Temple's bound with a proved gap for a C₈H₄ hydrocarbon with two triangles and one pentagon in the Hubbard model

The molecule is C₈H₄, with the SMILES C=C1C2=CC2=C2C=C12. Its eight carbons, numbered in that order, have one π orbital each, and the 10 bonds are 1–2–…–8, 2–8, 3–5 and 6–8. The Hamiltonian is H = −Σ tᵢⱼhᵢⱼ + U Σ nᵢ↑nᵢ↓, where hᵢⱼ = Σσ (c†ᵢσ cⱼσ + h.c.) hops along a bond. The hopping tᵢⱼ is 1.1 on 1–2, 3–4, 5–6 and 7–8, and 0.9 on the other bonds, with U = 0.75.

With eight π electrons and total spin 0, this finite lattice model has 1,764 multiplets, with energies E₀ ≤ E₁ ≤ …. We bound E₀ from both sides, using only products of the Hamiltonian with vectors.

Bounds are rounded outwards: lower ones (including Temple's ρ) down, and upper ones (the mean energies) up. Differences and percentages come from the printed numbers.

Temple's inequality says that a state with mean energy m and variance σ² gives E₀ ≥ m − σ²/(ρ − m), provided that m < ρ ≤ E₁. It follows from ⟨(H − E₀)(H − ρ)⟩ ≥ 0. A Ritz value for E₁ is an upper bound, so it can't serve as ρ. But the repulsion is positive, so no level Eⱼ falls as U grows, and at U = 0 all are known. The Hückel levels are −2.6014, −1.6823, −1.2445, 0.1266, 0.6903, 1.1000, 1.6823 and 1.9290. Listing their occupations from the lowest up, the free singlets begin:

level | occupations | energy
E₀ | 2222 | −10.8032
E₁ | 22211 | −10.2395
E₂ | 222101 | −9.8298
E₃ | 22202 | −9.6758
E₄ | 222011 | −9.2661
E₅ | 2221001 | −9.2475
E₆ | 22210001 | −9.0008
E₇ | 22121 | −8.8684
E₈ | 222002 | −8.8564
E₉ | 2220101 | −8.6838
E₁₀ | 221201 | −8.4587

The free E₁ gives ρ = −10.240, but at U = 0.75 the best trial state has m = −9.360452, which is above it. So start from E₁₀ ≥ −8.459 and raise U in steps, with the start and the steps planned from the numerical low spectrum up to the final U. Eⱼ ≥ x means that at most j levels lie below x, so finding i of them in a window under x leaves at most j − i below the window, there and at all larger U. Residuals verify each value to 10⁻⁴ (0.03 s in all, without the planning).

U | known | eigenvalues found below that | conclusion
0.1 | E₁₀ ≥ −8.459 | −8.4883, −8.6479, −8.6589, −8.7930 | E₆ ≥ −8.794
0.2 | E₆ ≥ −8.794 | −8.8058, −8.8484 | E₄ ≥ −8.849
0.4 | E₄ ≥ −8.849 | −8.8722, −9.0418 | E₂ ≥ −9.042
0.55 | E₂ ≥ −9.042 | −9.1155 | E₁ ≥ −9.116

So ρ = −9.116 is valid at U = 0.75, whereas such a chain from E₇ or E₉ is estimated to end near −9.22. The trial states are Lanczos vectors grown from the free ground singlet, which has Σ⟨nᵢ↑nᵢ↓⟩ = 0.3865 + 0.2733 + 2×0.2254 + 2×0.1577 + 2×0.3090 = 2.0440, and so m ≈ −10.8032 + 0.75×2.0440. The tridiagonal matrix begins with −9.27, −3.79, −3.55, −1.24, −0.57 on its diagonal and 0.63, 2.03, 3.27, 4.47 beside it. Lehmann's bound is Temple's for the vector of the same Krylov space that makes it highest. Widths are shares of the 0.0903 that m gains in all.

Lanczos steps | m ≥ E₀ | σ² | ρ − m | Temple | width | Lehmann | width
0 | −9.2702 | 0.3975 | 0.1542 | −11.85 | 2857% | −11.85 | 2857%
1 | −9.341 | 0.0522 | 0.225 | −9.58 | 265% | −9.55 | 231%
2 | −9.352 | 0.0215 | 0.236 | −9.444 | 102% | −9.414 | 69%
3 | −9.355639 | 0.01183 | 0.239639 | −9.406 | 56% | −9.383 | 30%
4 | −9.3578 | 0.00769 | 0.2418 | −9.390 | 36% | −9.372 | 16%
6 | −9.3596 | 0.00261 | 0.2436 | −9.371 | 13% | −9.3640 | 4.9%
8 | −9.3602 | 0.000784 | 0.2442 | −9.3635 | 3.7% | −9.3615 | 1.4%
10 | −9.360393 | 0.000239 | 0.244393 | −9.36138 | 1.1% | −9.36079 | 0.44%
12 | −9.36043 | 0.000062 | 0.24443 | −9.36069 | 0.29% | −9.36055 | 0.13%
15 | −9.360452 | 0.0000038 | 0.244452 | −9.360468 | 0.018% | −9.360462 | 0.011%

Taking E₀ ≈ −9.360452, after one step the upper bound is off by 0.019 and Temple's by 0.22. The inequality allows the admixed states to sit at ρ, 0.244 above E₀, while their typical excitation energy σ²/(m − E₀) is 0.0522/0.019 ≈ 2.7. The numerical E₁ ≈ −8.726 in place of ρ would narrow Temple's last bracket by a factor of 2.60. Temple's last bound is −9.360468, and Lehmann's best gives −9.360462 ≤ E₀ ≤ −9.360452. This singlet is nondegenerate, with the next at least 0.244452 higher.